One qubit and three modes with anisotropic and rotating-wave coupling

With Pauli matrices X, Y, Z and untruncated oscillators a, b and c, in units of a's quantum,
H = 1.5Z + a†a + b†b + 0.5c†c + [(0.5X − 0.25iY)a† + h.c.] + [(0.5X − 0.5iY)b† + h.c.] + [(0.4X + 0.2iY)c† + h.c.].
Bound the ground energy E from below, by sums of squares and by constraints on the ground state's moments.

Bounds are rounded outwards (lower ones down, upper ones up). Gaps and percentages come from the printed numbers, unless stated otherwise.

H is real and commutes with Z(−1)^(a†a + b†b + c†c). A Ritz state with up to 10 quanta gives E ≤ −1.67189986, which is S ≈ 0.172 below the uncoupled level at −1.500. Dropping the squares A†A with A = 0.5X − 0.25iY + a, A†A with A = 0.5X − 0.5iY + b and 0.5A†A with A = 0.8X + 0.4iY + c leaves −1.2125 + 1.07Z, so E ≥ −2.2825, a gap of 3.6 S.

Any other squares A†A may be dropped too, if what remains acts on the qubit alone. Letting A combine a, a†, b, b†, c, c† and qubit operators of the same symmetry gives −1.7049, closing 95% of that gap. Further terms in A, the best pair first, with the runners-up in brackets:
Zc and Zc†: −1.6792, 99% closed (in their place, the pair with Za would reach about −1.6963 and that with Zb −1.6970).

Pruned and rounded, such a certificate is H = R + Σ Qᵢⱼvᵢ†vⱼ, with Q positive semidefinite and given by its lower triangle:
v = (X, iY, a, a†, b, b†, c, c†),
Q = [0.917; −0.75, 0.654; 0.442, −0.319, 0.982; 0.058, −0.069, 0, 0.018; 0.541, −0.491, −0.011, 0.037, 0.982; −0.041, 0.009, −0.037, 0.011, 0, 0.018; 0.158, −0.021, −0.033, −0.048, −0.003, −0.078, 0.399; 0.242, −0.221, 0.048, 0.033, 0.078, 0.003, 0, 0.101].
Expanding reproduces H's terms with oscillators, for example:
Xa: 0.442 + 0.058 = 0.5
iYa: 0.319 − 0.069 = 0.25
Xb: 0.541 − 0.041 = 0.5
iYb: 0.491 + 0.009 = 0.5
Xc: 0.158 + 0.242 = 0.4
iYc: 0.021 − 0.221 = −0.2
a†a: 0.982 + 0.018 = 1
b†b: 0.982 + 0.018 = 1
c†c: 0.399 + 0.101 = 0.5
ab: −0.037 + 0.037 = 0
What remains is R = −1.708, so E ≥ −1.708. This short version closes 94% of the first gap.

Allowing every A that is linear in the oscillators is the same as minimizing ⟨H⟩ over moments of degree 2 with all ⟨A†A⟩ ≥ 0, and gives −1.6774. An eigenstate also has ⟨[H, O]⟩ = 0, which that optimum violates. Of the most violated cases, these four gain most, with shares from unrounded bounds:
[H, Xc] = −0.4 + 0.2Z − 0.5Xc + 3iYc + 0.5(Zac − Za†c) + Zbc − Zb†c − 0.4(Zc² − Zc†c) has the mean 0.016. Imposed alone, it closes 1.4% of what is left.
[H, Xa] = −0.5 − 0.25Z − Xa + 3iYa + 0.5(Za² − Za†a) + Zab − Zb†a − 0.4(Zac − Zc†a) has the mean 0.013. Imposed alone, it closes under 1% of what is left.
[H, Xb] = −0.5 − 0.5Z − Xb + 3iYb + 0.5(Zab − Za†b) + Zb² − Zb†b − 0.4(Zbc − Zc†b) has the mean 0.012. Imposed alone, it closes under 1% of what is left.
[H, iYc] = 0.2 − 0.4Z + 3Xc − 0.5iYc − Zac − Za†c − Zbc − Zb†c − 0.8(Zc² + Zc†c) has the mean 0.014. Imposed alone, it closes under 1% of what is left.
A ground state has ⟨O†[H, O]⟩ ≥ 0 as well, since O cannot lower its energy. The cases that limit the fourth moments are
O = a²: ⟨Xa†²a − 0.5iYa†²a + 2a†²a²⟩ ≤ 0.
O = ab: ⟨0.5(Xa†b†a + Xa†b†b) − 0.5iYa†b†a − 0.25iYa†b†b + 2a†b†ab⟩ ≤ 0.
O = ac: ⟨0.4Xa†c†a + 0.2iYa†c†a + 0.5Xa†c†c − 0.25iYa†c†c + 1.5a†c†ac⟩ ≤ 0.
O = b²: ⟨Xb†²b − iYb†²b + 2b†²b²⟩ ≤ 0.
O = bc: ⟨0.4Xb†c†b + 0.2iYb†c†b + 0.5Xb†c†c − 0.5iYb†c†c + 1.5b†c†bc⟩ ≤ 0.
O = c²: ⟨0.8Xc†²c + 0.4iYc†²c + c†²c²⟩ ≤ 0.

In the table O runs over the products whose commutator fits the degree, and ⟨Oᵢ†[H, Oⱼ]⟩ is a positive matrix.
constraints | moments | lower bound | gap/S | time
degree 2: squares | 31 | −1.6774 | 0.032 | 10 ms
and [H, O] | 31 | −1.6732 | 0.0076 | 10 ms
and O†[H, O] | 31 | −1.6732 | 0.0076 | 30 ms
degree 4: squares alone | 219 | −1.6774 | 0.032 | 0.1 s
and O†[H, O] for O = a², ab, ac, b², bc, c² | 219 | −1.67203 | 7.6e-4 | 0.1 s
and [H, O] | 219 | −1.671927 | 1.6e-4 | 0.2 s
and O†[H, O] | 219 | −1.67189990 | 2.3e-7 | 0.5 s
Squares of degree 4 alone gain nothing, as their quartic terms cannot cancel. The solver's residuals are bounded with the ground state's ‖aᵏψ‖ ≤ 0.75ᵏ, ‖bᵏψ‖ ≤ 1 and ‖cᵏψ‖ ≤ 1.2ᵏ, which follow from taking those powers for O. Maximizing ⟨H⟩ under the last row's constraints gives E ≤ −1.671887 with no trial state.

With ⟨H⟩ held below the Ritz bound, the sixth row encloses these moments of the equal mixture of ground states:
moment | first row's optimum (uncertified) | proved
⟨Z⟩ | −0.856 | [−0.8687, −0.8684]
⟨Xa⟩ | −0.147 | [−0.1343, −0.1340]
⟨iYa⟩ | 0.051 | [0.0515, 0.0517]
⟨Xb⟩ | −0.087 | [−0.0744, −0.0741]
⟨iYb⟩ | −0.018 | [−0.0167, −0.0165]
⟨Xc⟩ | −0.310 | [−0.2850, −0.2847]
⟨iYc⟩ | 0.197 | [0.1905, 0.1907]
⟨a²⟩ | 0.087 | [0.0799, 0.0801]
⟨a†a⟩ | 0.045 | [0.0379, 0.0381]